Hydrogen in a spherical cavity: Temple and Lehmann bounds

In atomic units, H = −½∇² − 1/r acts in the 3D continuum region r < 2, with ψ = 0 at r = 2. Enclose E, the lowest level with ℓ = 3. Levels are counted within that sector.

Bounds, including intermediate ones, are rounded outwards (lower ones down, upper ones up). Gaps and percentages come from the printed numbers.

If E < ρ ≤ E₂, the second level, then (H − E)(H − ρ) ≥ 0. That gives Temple's E ≥ ⟨H⟩ − variance/(ρ − ⟨H⟩) whenever ⟨H⟩ < ρ. Removing the wall at r = 2 lowers every level, to the Coulomb level n = 3 + 2 = 5, so E₂ ≥ −1²/(2·5²) = −0.02000. A share 0.048 of the kinetic energy holds −1/r above its level n = 4, −0.03125/0.048. The other 0.952 sees the empty cavity, whose second level exceeds 13.56, so E₂ ≥ 0.952·13.56 − 0.03125/0.048 ≥ 12.25. The tangent 1/r ≤ (27/32)/r² + 8/27 turns the empty cavity's Bessel order 7/2 into 13/4. That function's second positive zero exceeds 10.09, so E₂ ≥ 10.09²/8 − 8/27 ≥ 12.42. Rounding down, take ρ = 12.4.

Put r = 2x and write the radial function as r³ f(x). On 0 < x < 1,
  Hf = [−x f″ − 8f′ − 4f]/(8x).
The measure is x⁸ dx, and f needs f(1) = 0. The first three basis functions are
  f₁ = 1 − x,  Hf₁ = (1/2)/x + 1/2
  f₂ = x − x²,  Hf₂ = −1/x + 7/4 + ½x
  f₃ = x² − x³,  Hf₃ = −9/4 + (13/4)x + ½x²
i, j | ⟨fᵢ, fⱼ⟩ | ⟨fᵢ, Hfⱼ⟩ | ⟨Hfᵢ, Hfⱼ⟩
1, 1 | 1/495 | 1/80 | 127/1008
1, 2 | 1/660 | 1/99 | 281/2240
2, 2 | 1/858 | 17/1980 | 611/4620
1, 3 | 1/858 | 1/120 | 793/6336
2, 3 | 1/1092 | 23/3120 | 217/1584
3, 3 | 1/1365 | 157/24024 | 2501/17160

Alone, f₁ has ⟨H⟩ = 99/16 ≈ 6.19 and variance 24.08. Subtracting 24.08/6.21 ≈ 3.88 gives E ≥ 2.31.
The 2×2 secular equation 12ε² − 266ε + 1079 = 0 has roots 5.3455 and 16.822 (rounded up), so E ≤ 5.3455. Lehmann's vector, which maximizes the Temple bound, is near
  f = 11f₁ − 9f₂ = 11 − 20x + 9x²,
  Hf = (29/2)/x − 41/4 − (9/2)x,
with ⟨H⟩ = 21411/4000 ≈ 5.35275 and variance 0.1507. Subtracting 0.1507/7.047 ≈ 0.02138 gives E ≥ 5.3313.
The 3×3 secular equation 768ε³ − 40144ε² + 526344ε − 1783691 = 0 has roots 5.3449, 12.694 and 34.233 (rounded up), so E ≤ 5.3449. Lehmann's vector is near
  f = 8f₁ − 10f₂ + 3f₃ = 8 − 18x + 13x² − 3x³,
  Hf = 14/x − 81/4 + (19/4)x + (3/2)x²,
with ⟨H⟩ = 21237/3968 ≈ 5.35207 and variance 0.1228. Subtracting 0.1228/7.048 ≈ 0.01742 gives E ≥ 5.3346.

More polynomials close the gap, which is given relative to Δ = E₂ − E ≈ 7.29:
functions | Ritz upper | Temple with Ritz's vector | Lehmann lower | gap/Δ | seconds
1 | 6.2 | 2.3 | 2.3 | 0.53 | 0.002
2 | 5.346 | 5.297 | 5.331 | 0.0021 | 0.002
3 | 5.3449 | 5.3164 | 5.3356 | 0.0013 | 0.009
4 | 5.34212 | 5.34150 | 5.34199 | 1.8e-5 | 0.004
6 | 5.34209442 | 5.34209291 | 5.34209395 | 6.4e-8 | 0.006

The lower bound that each floor gives, with three functions (the last is min Hψ/ψ for a polynomial with one node):
floor | ρ | Lehmann
free atom | −0.02 | no bound
shared kinetic energy | 12.25 | 5.33516
inverse-square tangent | 12.42 | 5.33566
local energy | 12.63 | 5.33644
At ρ = 12.4, raising the lower bound from 5.3356 to 5.34209395 closes 70% of the 3-function gap.

Local-energy bounds on the same level as the outer wall moves:
outer wall's r | lower | upper
1.4 | 11.3702 | 11.3703
1.8 | 6.6896 | 6.6897
2 | 5.3420 | 5.3421
2.6 | 3.0248 | 3.0249